Sum-rule bounds on the polarizability of H₂BCN

H₂BCN is planar (yz), with B–C–N in that order along the twofold axis z. It has B–H = 1.20 Å, B–C = 1.53 Å, C–N = 1.16 Å and ∠HBC = 119°. Ĥ is the Coulomb Hamiltonian of 8 electrons (12 more are frozen) in 8 orbitals: 1b₂² 7a₁² 1b₁² 2b₂² of Hartree–Fock (RHF) in aug-cc-pVDZ, and the 4 virtual combinations spanning their coupled response to an electric field along y. Its rounded integrals define a finite-basis problem, not the continuum one. Energies are in Eh, with totals counted from E(RHF) = −118.157 Eh. The Fock levels are 1b₂ −0.566 (39% on B), 7a₁ −0.565 (63% on N), 1b₁ −0.491 (50% on C), 2b₂ −0.473 (48% on N), v₁ 0.216, v₂ 0.310, v₃ 0.378 and v₄ 0.412. Percentages are uncertified weights of orbitals on sets of like atoms and, below, of vectors in excitations i → a of the RHF determinant (only the largest are listed).

ψ is the lowest of 480 ¹A₁ states (in C₂v). An excited state n, at ω above it, has strength s = |⟨n|Y|ψ⟩|², where Y sums the electrons' coordinates. Bound α_yy = 2Σs/ω in atomic units, from the sums m_k = Σsωᵏ, which are expectation values in ψ, and a sharp floor under ω. Bounds are rounded outwards. Widths are taken from the printed bounds; other table entries, intermediate steps and diagnostics use unrounded values.

Y takes ψ into 444 excited ¹B₂ states, as 39% 1b₂ → v₁, 31% 2b₂ → v₂ and 16% 1b₁ → v₄. The lowest (84% 2b₂ → v₁) has ω ≥ Δ = 0.457. Both ψ and Δ come from an untimed diagonalization, and are then verified. The sums are m₀ = 6.09219, m₁ = 3.61271, m₂ = 2.19262 and m₃ = 1.36803. Putting every ω at Δ gives Unsöld's α_yy ≤ 2m₀/Δ = 12.184/0.457 ≈ 26.7. The mean is a₁ = m₁/m₀ = 0.59301, so by convexity α_yy ≥ 12.184/0.59301 ≈ 20.54. With the variance b₁² = m₂/m₀ − a₁² ≈ 0.00825, the worst case is a 2×2 matrix with elements a₁, b₁ and a* that has one level at Δ. That needs a* = 0.457 + 0.00825/(0.59301 − 0.457) ≈ 0.5177, so α_yy ≤ 12.184/(0.59301 − 0.00825/0.5177) ≈ 21.12. From m₃ the true element is a₂ ≈ 0.7557, and 12.184/(0.59301 − 0.00825/0.7557) ≈ 20.93 is a lower bound again. In general the sums through m_2k fix k Lanczos steps, and α_yy = 2m₀/(a₁ − b₁²/(a₂ − b₂²/…)). As the derivatives of 1/ω alternate in sign, this is too low when cut off after a_k (Gauss), and too high when closed by the a* that puts a pole at Δ (Radau):
k | a_k | b_k | a* | α_yy ≥ | ≤ | width/middle
1 | 0.5930 | 0.09083 | 0.5177 | 20.54 | 21.12 | 2.8%
2 | 0.7557 | 0.3334 | 0.9241 | 20.932 | 21.007 | 0.36%
3 | 1.550 | 0.4245 | 0.7448 | 20.9733 | 20.9821 | 0.042%
4 | 1.943 | 0.5591 | 0.7179 | 20.9763 | 20.9773 | 0.0048%

The 4 steps take 0.8 ms. At k = 2, Gauss puts the rounded strengths 5.078 at 0.552 and 1.014 at 0.796, and Radau 1.389 at 0.457, 4.648 at 0.627 and 0.054 at 1.189. The uncertified spectrum's main lines are 3.21 at 0.519 (52% 1b₂ → v₁), 1.23 at 0.639 (87% 1b₁ → v₄) and 1.56 at 0.709 (91% 7a₁ → v₃). Radau's pole at Δ gives 29% of its bound, but the real level only 1.5% of α_yy. The upper side has 40% of the unrounded slack. The oscillator strengths sum to 2m₁ = 7.23, against 8 active electrons.

For comparison, coupled Hartree–Fock with all electrons and all of aug-cc-pVDZ gives α_yy = 25.0 (uncertified). At a frequency ν < 0.457, 2/ω becomes 1/(ω − ν) + 1/(ω + ν). At k = 4, the ν² coefficient of α_yy lies in [65.619, 65.685], and α_yy(ν) in:
ν | k = 1 | k = 2 | k = 4
0.14 | [21.75, 22.59] | [22.27, 22.42] | [22.3521, 22.3550]
0.27 | [25.9, 28.2] | [27.03, 27.66] | [27.309, 27.335]
0.41 | [39.3, 63.4] | [44.3, 57.3] | [47.2, 48.8]

Changing B–C from 1.53 Å, with new orbitals:
B–C | Δ | m₀ | a₁ | b₁ | α_yy at k = 1 | at k = 4
1.30 Å | 0.448 | 6.015 | 0.5954 | 0.0860 | [20.20, 20.73] | [20.5844, 20.5859]
1.80 Å | 0.461 | 6.163 | 0.5855 | 0.0879 | [21.05, 21.60] | [21.4749, 21.4757]
2.10 Å | 0.453 | 6.233 | 0.5749 | 0.0816 | [21.68, 22.20] | [22.0695, 22.0710]

So α_yy rises at each step from 1.30 Å to 2.10 Å.